A particle in a floor plan of 13 rectangles

· · · A ·
· B C D E
F · G H ·
I J K L M

The columns are 4, 4, 1, 2 and 2 wide, and the rows, from the top, 3, 3, 4 and 1 high. Bound the lowest eigenvalue λ of the continuum −∇² in the lettered region, with ψ = 0 on its walls. How is the kinetic energy shared between the directions?

Bounds, including the ranges in percent, are rounded outwards (lower ones down, upper ones up). Gaps and those ranges come from the printed bounds.

Enlarging the region lowers λ, so the enclosing 13×11 box gives λ ≥ π²(1/169 + 1/121) ≥ 0.1399. Rounding it into a disc of the same area 74 also lowers it (Faber–Krahn), so λ ≥ 2.4048²π/74 ≥ 0.2455. Along a wall-to-wall chord of length ℓ, the kinetic energy is at least π²/ℓ² per unit probability. Summed over the axis-parallel chords through a point, 1/ℓ² is 1/169 + 1/121 = 290/20449 in L; 1/121 + 1/81 = 202/9801 in D; 1/169 + 1/64 = 233/10816 in K; 1/81 + 1/64 = 145/5184 in C; 1/169 + 1/25 = 194/4225 in I; 1/25 + 1/16 = 41/400 in F; and no less in A, B, E, G, H, J and M. So λ ≥ 290π²/20449 ≥ 0.1399.

The inscribed 4×5 rectangle FI gives λ ≤ 41π²/400 ≤ 1.012.

Hersch's method gives each shared edge its own number p, and adds p∫ψ² over that edge to the energy on one side and −p∫ψ² on the other, which changes nothing in total. Each rectangle then separates into intervals with these Robin coefficients at their ends (∞ at walls), and λ is at least the lowest rectangle's level. The table gives each interval's two coefficients and its ground state, with rounded constants and coordinates measured within the rectangle, and adds up the exact levels, each rounded down.

rectangle | x ends: ground state | y ends: ground state | level ≥
A | (∞, ∞): sin(πx/2) | (−1.3, ∞): sinh(1.30(3−y)) | 2.467 − 1.688 = 0.779
B | (∞, −0.59): sinh(0.579x) | (∞, ∞): sin(πy/3) | −0.335 + 1.096 = 0.761
C | (0.59, −0.26): cos(0.399x − 0.98) | (0.77, ∞): sin(0.783(3−y)) | 0.158 + 0.612 = 0.770
D | (0.26, 0.7): cos(0.621x − 0.40) | (0.52, 1.3): sin(0.612(3−y) + 0.44) | 0.385 + 0.374 = 0.759
E | (−0.7, ∞): sinh(0.570(2−x)) | (∞, ∞): sin(πy/3) | −0.326 + 1.096 = 0.770
F | (∞, ∞): sin(πx/4) | (−0.01, ∞): sin(0.386(4−y)) | 0.616 + 0.149 = 0.765
G | (∞, −0.5): sin(1.17x) | (0.64, −0.77): cosh(0.770y + 1.2) | 1.358 − 0.594 = 0.764
H | (0.5, ∞): sin(1.01(2−x)) | (1.06, −0.52): sinh(0.514y + 0.53) | 1.028 − 0.265 = 0.763
I | (∞, −1.31): sinh(1.31x) | (∞, 0.01): sin(1.58y) | −1.716 + 2.487 = 0.771
J | (1.31, −3.01): cosh(3.01x + 0.47) | (∞, ∞): sin(πy) | −9.061 + 9.869 = 0.808
K | (3.01, −0.85): sinh(0.483x + 0.16) | (∞, −0.64): sin(1.00y) | −0.234 + 1.005 = 0.771
L | (0.85, 3.01): sin(0.984(2−x) + 0.32) | (∞, −1.06): sinh(0.427y) | 0.967 − 0.183 = 0.784
M | (−3.01, ∞): sinh(3.01(2−x)) | (∞, ∞): sin(πy) | −9.060 + 9.869 = 0.809

Hence λ ≥ 0.759, set by D. Subdividing tightens this. Each row below uses the optimal p on its grid for the lower bound, and Rayleigh–Ritz with piecewise biquadratic functions for the upper one. Graded parts grow as 1:3:5:… from both ends.

parts per side | numbers p | functions | lower | upper | gap/upper | time
1 | 14 | 29 | 0.764 | 0.871 | 12% | 9 ms
2 equal | 80 | 161 | 0.778 | 0.855 | 9.0% | 40 ms
4 equal | 368 | 737 | 0.807 | 0.847 | 4.7% | 0.2 s
8 equal | 1568 | 3137 | 0.824 | 0.843 | 2.3% | 0.2 s
8 graded | 1568 | 3137 | 0.8331 | 0.8412 | 0.96% | 0.3 s
16 graded | 6464 | 12929 | 0.8384 | 0.8408 | 0.29% | 0.9 s

The certificate's 0.759 closes 86% of the gap between Faber–Krahn's 0.2455 and the upper bound 0.8408.

Let T be the ground state's kinetic energy along the x axis. Multiplying that term by t is the same as dividing lengths along the axis by √t, and the new level is at most 0.8408 + (t − 1)T.

t | lower | upper | hence
0.25 | 0.163 | 0.364 | T ≤ 0.904
0.64 | 0.6603 | 0.6633 | T ≤ 0.502
0.81 | 0.7534 | 0.7570 | T ≤ 0.460
1.21 | 0.9110 | 0.9152 | T ≥ 0.334
1.44 | 0.9776 | 0.9819 | T ≥ 0.310
4 | 1.4285 | 1.4324 | T ≥ 0.195

With 0.8384 ≤ λ ≤ 0.8408, T is 39% to 55% of λ along x (the best trial state has 46.9%).